Temple's bound for BeLiHe₂H₃¹³⁺ as a piece of the simple cubic lattice

Nuclei 1–7, of charges 1, 4, 1, 2, 3, 2, 1, are fixed at (0,0,1), (0,1,1), (0,2,1), (1,1,0), (1,1,1), (1,1,2) and (2,1,1), in units of 0.8. An electron in ℝ³, at distances r₁, …, r₇ from them, has H = −½Δ − 1/r₁ − 4/r₂ − 1/r₃ − 2/r₄ − 3/r₅ − 2/r₆ − 1/r₇ in atomic units. We enclose its ground energy E from a trial function's mean ⟨H⟩ and variance σ².

Bounds are rounded outwards (lower ones down, upper ones up), and gaps come from the printed numbers. Each basis's ⟨H⟩ and Eckart's numerator are rounded up, and ρ and Eckart's denominator down.

The point group C₂v makes the sites within {1,3} and {4,6} equivalent. The distances, which the sums use unrounded, are
site | to 1 | to 2 | to 3 | to 4 | to 5 | to 6 | to 7 | others' charge/distance, summed | ⟨H⟩ in its 1s orbital
1 | 0 | 0.8 | 1.6 | 1.39 | 1.13 | 1.39 | 1.79 | 11.7 | −9.28
2 | 0.8 | 0 | 0.8 | 1.13 | 0.8 | 1.13 | 1.6 | 10.4 | −18.4
4 | 1.39 | 1.13 | 1.39 | 0 | 0.8 | 1.6 | 1.13 | 10.9 | −12.3
5 | 1.13 | 0.8 | 1.13 | 0.8 | 0 | 0.8 | 0.8 | 13.0 | −17.2
7 | 1.79 | 1.6 | 1.79 | 1.13 | 0.8 | 1.13 | 0 | 10.9 | −8.90

The ground state has no node, so the group leaves it unchanged, and all trial functions below are invariant too. If ρ is at most the next level of that symmetry, then ⟨(H−E)(H−ρ)⟩ ≥ 0, so E ≥ ⟨H⟩ − σ²/(ρ − ⟨H⟩) once ⟨H⟩ < ρ. Birman–Schwinger with N Sturmian shells on each of the 7 sites and a bounded tail certifies these floors under the first three such levels:
N | lowest | second | third | time
2 | −27.0 | −22.5 | −18.1 | 60 ms
4 | −20.3 | −17.0 | −11.5 | 60 ms
6 | −19.5 | −16.2 | −10.7 | 0.1 s
8 | −19.4 | −16.1 | −10.6 | 0.4 s
12 | −19.22 | −15.91 | −10.51 | 6.3 s
So take ρ = −16.

As a first trial function u, add up
−e^(−1.5rᵢ²) for i = 1,3;
2e^(−1.5r₂²) + 10e^(−12r₂²);
3e^(−1.5r₅²) + 5e^(−12r₅²);
−e^(−1.5r₇²).
With T = −½Δ and V = T − H, normalized u has ⟨T⟩ = 6.61, ⟨V⟩ = 24.77, ‖Tu‖² = 137.4, 2⟨Tu,Vu⟩ = 493.3 and ⟨V²⟩ = 760.8. So ⟨H⟩ is in [−18.17, −18.16] and σ² = ‖Hu‖² − ⟨H⟩² ≈ 137.4 − 493.3 + 760.8 − 329.9, from unrounded integrals, is at most 75.0, which gives E ≥ −18.17 − 75.0/2.16 ≥ −52.9.

Now give each site Gaussians with exponents 0.3×2.5ʲ, j = 0–31 for s, 1–10 for p, 1–6 for d and 2–4 for f, and keep their combinations of that symmetry; the interval integrals take 31 s. Temple uses the Ritz vector, and Lehmann's bound is Temple's maximized over the basis, which grows in j or in angular momentum, whichever gives the smaller σ². The split is the percentage of σ² within 0.03 of a site, from 0.03 to 0.3, and beyond 0.3 (uncertified).
basis | size | ⟨H⟩ | σ² ≤ | split | Temple | Lehmann | its gap/(−E)
s, j≤3 | 20 | −18.30 | 50.9 | 34/54/12 | −40.5 | −35.3 | 89%
s, j≤6 | 35 | −18.97 | 42.4 | 80/16/4 | −33.3 | −27.6 | 45%
s, j≤10 | 55 | −18.99 | 10.8 | 76/7/17 | −22.7 | −21.7 | 14%
s, j≤15 | 80 | −18.99 | 3.36 | 26/21/53 | −20.2 | −20.1 | 5.8%
sp, j≤15 | 150 | −19.168 | 0.968 | 85/4/11 | −19.48 | −19.43 | 1.4%
sp, j≤20 | 175 | −19.1683 | 0.237 | 40/16/44 | −19.244 | −19.235 | 0.35%
spd, j≤20 | 247 | −19.1716 | 0.0925 | 91/3/6 | −19.201 | −19.199 | 0.14%
spd, j≤25 | 272 | −19.17168 | 0.0171 | 51/15/34 | −19.1771 | −19.1767 | 0.026%
spd, j≤31 | 302 | −19.17168 | 0.00911 | 8/28/64 | −19.1746 | −19.1742 | 0.013%
spdf, j≤31 | 344 | −19.171777 | 0.00205 | 32/26/42 | −19.17243 | −19.17231 | 0.0028%
In the last row Temple's bound is 0.00205/3.17 ≈ 0.00065 under ⟨H⟩, and beats the Sturmian floor −19.22.

Raising the top exponent from 2.7×10⁷ to 2.7×10⁹ divides σ² by 5.4 and lifts Temple's bound by 0.024, while the unrounded ⟨H⟩ moves by less than 10⁻⁹. A missing cusp costs variance in proportion to (charge × ψ)² at the site. The best ψ has |ψ| = 0.18 at {1,3}, |ψ| = 3.7 at {2}, |ψ| = 0.24 at {4,6}, |ψ| = 1.7 at {5} and |ψ| = 0.068 at {7}, which, counting every site, predicts shares of <1%, 89%, <1%, 11% and <1%; within 0.03 of the sites, the row spd, j≤20 has <1%, 89%, <1%, 11% and <1%. In the row s, j≤6, Lehmann's vector cuts Temple's error, measured from −19.171777, 1.7-fold although only 79% of it is the wanted state; 18% is the last row's second Ritz state, at −15.9.

Leaving out some of the 344 functions moves the two unrounded bounds as follows:
left out | ⟨H⟩ rises by | Lehmann falls by
j>10 | 0.00010 | 1.6
exponents up to 0.75 | 1.5×10⁻⁶ | 1.9×10⁻⁵
p | 0.0090 | 0.13
d | 0.0025 | 0.029
f | 8.9×10⁻⁵ | 0.0019
those on {1,3} | 0.00080 | 0.016
those on {2} | 0.60 | 0.39
those on {4,6} | 0.0036 | 0.025
those on {5} | 0.11 | 0.091
those on {7} | 4.3×10⁻⁵ | 0.0010

The second level's floor from N = 2, −22.5, is under E itself and can't serve as ρ. With ρ = −17 from N = 4, Temple's last gap would be 0.00094 in place of 0.00065. Lehmann's method with two levels under ρ = −10.6 gives E ≥ −19.17198. Its floor for the second level of this symmetry, with the second Ritz value, puts that level in [−15.85121, −15.85096], which is [3.32056, 3.32102] above E. By Eckart's inequality, at most (⟨H⟩ − E)/(ρ − E) ≤ 0.00021/3.17 ≤ 6.7×10⁻⁵ of the last Ritz vector's squared norm lies outside the true state. Altogether −19.17198 ≤ E ≤ −19.171777.